A quantum dot of 17 unit cubes in three layers

Layer 1:
· · · ·
· A B ·
C D E F

Layer 2:
· G H ·
· I J ·
K L M ·

Layer 3:
· · · ·
· N O ·
· P Q ·

Layers are stacked along z, with x to the right and y up the page. Bound the lowest eigenvalue λ of the continuum −∇² in the union of A to Q, with ψ = 0 on its surface. Is the seven-point finite-difference eigenvalue a bound here?

Bounds are rounded outwards (lower ones down, upper ones up). Gaps come from the printed bounds.

Enlarging the dot lowers λ, so the enclosing 4×3×3 box gives λ ≥ π²(1/16 + 1/9 + 1/9) ≥ 2.810. The ball of the same volume 17, with a radius just under 1.5951, lies lower too (Faber–Krahn), so λ ≥ π²/1.5951² ≥ 3.879. Along a wall-to-wall chord of length ℓ, the kinetic energy is at least π²/ℓ² per unit probability. Summed over the axis-parallel chords through a point, 1/ℓ² is 1/9 + 1/9 + 1/9 = 1/3 in L and M; 1/16 + 1/9 + 1/4 = 61/144 in D and E; 1/9 + 1/9 + 1/4 = 17/36 in I and J; 1/9 + 1/4 + 1/4 = 11/18 in A, B, N, O, P and Q; 1/16 + 1/4 + 1 = 21/16 in C; 1/9 + 1/4 + 1 = 49/36 in G, H and K; and no less in F. So λ ≥ π²/3 ≥ 3.289.

A plane section, which costs at least its own lowest level (certified separately), can replace two of the chords. Each cube then pays for its section and for the chord normal to it.

normal | sections and their lower bounds | a cheapest cube | λ ≥
x | ADGILNP, BEHJMOQ 3.26; CK 12.33; F 19.73 | D: 3.26 + π²/16 | 3.87
y | CDEFKLMPQ 2.67; ABIJNO 3.56; GH 12.33 | L: 2.67 + π²/9 | 3.76
z | GHIJKLM 3.47; ABCDEF 4.48; NOPQ 4.93 | I: 3.47 + π²/9 | 4.56

The inscribed 2×2×3 box ABDEIJLMNOPQ gives λ ≤ 11π²/18 ≤ 6.032. A better trial state mixes the normalized ground states of three boxes, each extended by zero: u₁ on ABDEIJLMNOPQ (2×2×3, level 6.032), u₂ on CDEKLM (3×1×2, level 13.44) and u₃ on GHIJLM (2×3×1, level 13.44). Where they overlap, (∫uᵢuⱼ, ∫∇uᵢ·∇uⱼ) is (0.394, 1.84) for u₁u₂; (0.580, 2.71) for u₁u₃; (0.174, 0.812) for u₂u₃. These are rounded to the safe side, and ψ = 20u₁ + u₂ + 2u₃ has ∫ψ² ≥ 467.856 and ∫|∇ψ|² ≤ 2773.648, so λ ≤ 5.929.

Hersch's method gives each shared face its own number p, and adds p∫ψ² over that face to the energy on one side and −p∫ψ² on the other, which changes nothing in total. Each cube then separates into intervals with these Robin coefficients at their ends (∞ at walls), and λ is at least the lowest cube's level. The table gives each interval's two coefficients and its ground state, with rounded constants and coordinates measured within the cube, and adds up the exact levels, each rounded down.

cube | x ends: ground state | y | z | level ≥
A | (∞, 0.1): sin(1.63x) | (−0.1, ∞): sin(1.50(1−y)) | (∞, −0.8): sin(0.759z) | 2.66 + 2.26 + 0.57 = 5.49
B | (−0.1, ∞): sin(1.50(1−x)) | (0.1, ∞): sin(1.63(1−y)) | (∞, −0.8): sin(0.759z) | 2.26 + 2.66 + 0.57 = 5.49
C | (∞, −2.3): sinh(2.25x) | (∞, ∞): sin(πy) | (∞, −0.8): sin(0.759z) | −5.06 + 9.86 + 0.57 = 5.37
D | (2.3, 0.1): sin(1.18x + 0.47) | (∞, 0.1): sin(1.63y) | (∞, −0.5): sin(1.17z) | 1.39 + 2.66 + 1.35 = 5.40
E | (−0.1, 3.8): sin(1.18(1−x) + 0.30) | (∞, −0.1): sin(1.50y) | (∞, −0.3): sin(1.35z) | 1.40 + 2.26 + 1.82 = 5.48
F | (−3.8, ∞): sinh(3.80(1−x)) | (∞, ∞): sin(πy) | (∞, ∞): sin(πz) | −14.42 + 9.86 + 9.86 = 5.30
G | (∞, −0.1): sin(1.50x) | (−2.6, ∞): sinh(2.57(1−y)) | (∞, ∞): sin(πz) | 2.26 − 6.61 + 9.86 = 5.51
H | (0.1, ∞): sin(1.63(1−x)) | (−2.7, ∞): sinh(2.67(1−y)) | (∞, ∞): sin(πz) | 2.66 − 7.16 + 9.86 = 5.36
I | (∞, 0.1): sin(1.63x) | (−0.1, 2.6): sin(1.08(1−y) + 0.39) | (0.8, 0.9): cos(1.22z − 0.58) | 2.66 + 1.17 + 1.48 = 5.31
J | (−0.1, ∞): sin(1.50(1−x)) | (0.1, 2.7): sin(1.23(1−y) + 0.43) | (0.8, 1): cos(1.25z − 0.57) | 2.26 + 1.50 + 1.55 = 5.31
K | (∞, −2.9): sinh(2.88x) | (∞, ∞): sin(πy) | (0.8, ∞): sin(1.96(1−z)) | −8.31 + 9.86 + 3.83 = 5.38
L | (2.9, 0.1): sin(1.25x + 0.41) | (∞, 0.1): sin(1.63y) | (0.5, 0.8): cos(1.08z − 0.44) | 1.55 + 2.66 + 1.15 = 5.36
M | (−0.1, ∞): sin(1.50(1−x)) | (∞, −0.1): sin(1.50y) | (0.3, 0.6): cos(0.905z − 0.32) | 2.26 + 2.26 + 0.81 = 5.33
N | (∞, 0): sin(πx/2) | (0.1, ∞): sin(1.63(1−y)) | (−0.9, ∞): sin(0.542(1−z)) | 2.46 + 2.66 + 0.29 = 5.41
O | (0, ∞): cos(πx/2) | (0.2, ∞): sin(1.69(1−y)) | (−1, ∞): (1−z) | 2.46 + 2.85 = 5.31
P | (∞, 0.1): sin(1.63x) | (∞, −0.1): sin(1.50y) | (−0.8, ∞): sin(0.759(1−z)) | 2.66 + 2.26 + 0.57 = 5.49
Q | (−0.1, ∞): sin(1.50(1−x)) | (∞, −0.2): sin(1.43y) | (−0.6, ∞): sin(1.05(1−z)) | 2.26 + 2.05 + 1.10 = 5.41

Hence λ ≥ 5.30, set by F, which beats the planes' 4.56. Subdividing tightens this. Each row below uses the optimal p on its grid for the lower bound, and Rayleigh–Ritz with piecewise triquadratic functions for the upper one. Graded parts grow as 1:3:5 from both ends.

parts per side | numbers p | functions | lower | upper | gap/upper | time
1 | 27 | 59 | 5.38 | 5.68 | 5.3% | 9 ms
2 equal | 312 | 743 | 5.45 | 5.62 | 3.0% | 40 ms
4 equal | 2880 | 7247 | 5.520 | 5.602 | 1.5% | 0.6 s
4 graded | 2880 | 7247 | 5.542 | 5.597 | 0.98% | 0.6 s
6 graded | 10152 | 26039 | 5.565 | 5.594 | 0.52% | 7.5 s

On a box, the seven-point Laplacian always underestimates λ. On this region it gives, in floating point:

spacing | inner points | eigenvalue | verdict
1/2 | 59 | 5.563 | too low
1/3 | 272 | 5.623 | too high
1/4 | 743 | 5.631 | too high
1/6 | 2867 | 5.625 | too high
1/8 | 7247 | 5.618 | too high

It errs on both sides, so it is no bound of either kind.